Ground state of 20 particles with the Yukawa repulsion exp(−r)/r on a sphere under gravity

20 identical classical particles lie on the sphere ρ² + z² = 1, each with the energy U = 2(1 + z) (ρ is the distance from the z axis). Each of the 190 pairs adds v = exp(−r)/r, with r the straight-line distance. Enclose the lowest energy E₀ over all configurations.

Bounds are rounded outwards (lower ones down, upper ones up). Gaps come from the printed bounds.

The tangent in r² at r = 1.45 gives v ≥ 0.35994 − 0.094256r² (rounded outwards). All points lie in a ball of squared radius 1, so Σ_pairs r² ≤ 400, while U ≥ 0, and E₀ ≥ 30.6.

The best of 600 numerical descents (point group Cs), with its particles grouped by place on the meridian, and with distances and energies from the unrounded positions:
particles | ρ | z | azimuths φ (°) | nearest r | ΣU | Σv within
4 | 0.73 to 0.77 | 0.64 to 0.68 | 48 135 222 315 | 0.84 to 0.9 | 13.26 | 1.59
8 | 0.97 to 1 | −0.26 to 0.12 | 0 44 87 135 183 226 270 315 | 0.68 to 0.73 | 14.90 | 6.80
4 | 0.77 to 0.81 | −0.63 to −0.58 | 104 166 273 357 | 0.66 to 0.68 | 3.14 | 1.57
2 | 0.607 | −0.795 | 49 221 | 0.659 | 0.82 | 0.25
1 | 0.425 | −0.905 | 315 | 0.657 | 0.19 | 0
1 | 0.228 | −0.974 | 135 | 0.657 | 0.05 | 0
Pairs between rows add 40.11. The total, verified and rounded up, gives E₀ ≤ 82.68.

Let K(x, x′) = Σ_m K_m(s, s′) cos m(φ − φ′), s being the place on the meridian. If each K_m is a positive semidefinite form in a few functions of s, then Σ_ij K, with i = j included, is a sum of squares. Subtracting it and sharing the one-body terms among the pairs gives E₀ ≥ 190 min [v − 2K(x, x′) + W(x) + W(x′)] with W = [U − K(x, x)]/19. With functions adapted to the trial configuration above, a semidefinite program picks K at sampled positions, and the minimum is then bounded rigorously on small cells that cover all positions. Its dual, the relaxed optimum, is a pair distribution that no configuration need have. The table gives its (uncertified) particle count and mean z in zones cut midway between the rows above. Gaps are relative to 20a|v′(a)| = 23.9, with a = 0.705 the median nearest distance.
functions for m = 0, 1, … | relaxed optimum | lower bound | gap | seconds
4 3 1 | 4.76 at 0.49, 2.1 at −0.02, 12.85 at −0.63, 0.12 at −0.78, 0.03 at −0.9, 0.14 at −0.99 | 71.6 | 46% | 6.2
6 3 3 2 1 | 2.2 at 0.73, 10.63 at −0.12, 2.33 at −0.48, 0.22 at −0.79, 4.48 at −0.9, 0.14 at −0.96 | 78.38 | 18% | 6.4
8 6 5 4 3 1 1 | 3.68 at 0.63, 8.24 at −0.08, 3.3 at −0.52, 2.5 at −0.79, 1.61 at −0.9, 0.67 at −0.97 | 81.98 | 2.9% | 8.2
11 9 7 6 6 5 4 2 1 1 | 3.93 at 0.65, 7.73 at −0.05, 4.27 at −0.57, 1.64 at −0.79, 1.61 at −0.89, 0.82 at −0.98 | 82.49 | 0.79% | 9.2
13 12 11 10 9 8 7 6 5 4 3 1 1 | 3.7 at 0.65, 8.18 at −0.04, 3.82 at −0.57, 2.23 at −0.78, 1.3 at −0.91, 0.77 at −0.97 | 82.51 | 0.71% | 20

Of the best kernel's gap of 0.17 (with shares from unrounded values), 32% is the trial's Σ_ij K, led by m = 6 (10%), m = 3 (7%), m = 2 (4%) and m = 1 (3%). Passing from sampled positions to whole cells loses 23%, and the rest is pairs above the minimum.

The number n of particles with z > cos(3π/8) ≈ 0.383 is 4 in the trial and 3.76 in the best kernel's relaxed optimum. Adding up the table's zones by their means would give 3.70, but the cut runs through a zone. Once n is fixed, pairs with two, one or no particles there can have separate minima. For n = 4 a new kernel gives 6 × 0.43437 + 64 × 0.4343 + 120 × 0.4342 ≥ 82.50. One more kernel is made for n = 0 to 3 together and one for n = 5 to 20 together (30 s in all), and each n takes the best bound from any kernel, the earlier ones included:
n | E, at least
0 to 7 | 82.51
8 to 10 | 82.52
11 to 12 | 82.53
13 to 14 | 82.54
15 to 16 | 82.55
17 to 18 | 82.56
19 to 20 | 82.57
No value of n is ruled out. In all, 82.51 ≤ E₀ ≤ 82.68, a gap of 0.71% against the tangent's 218%.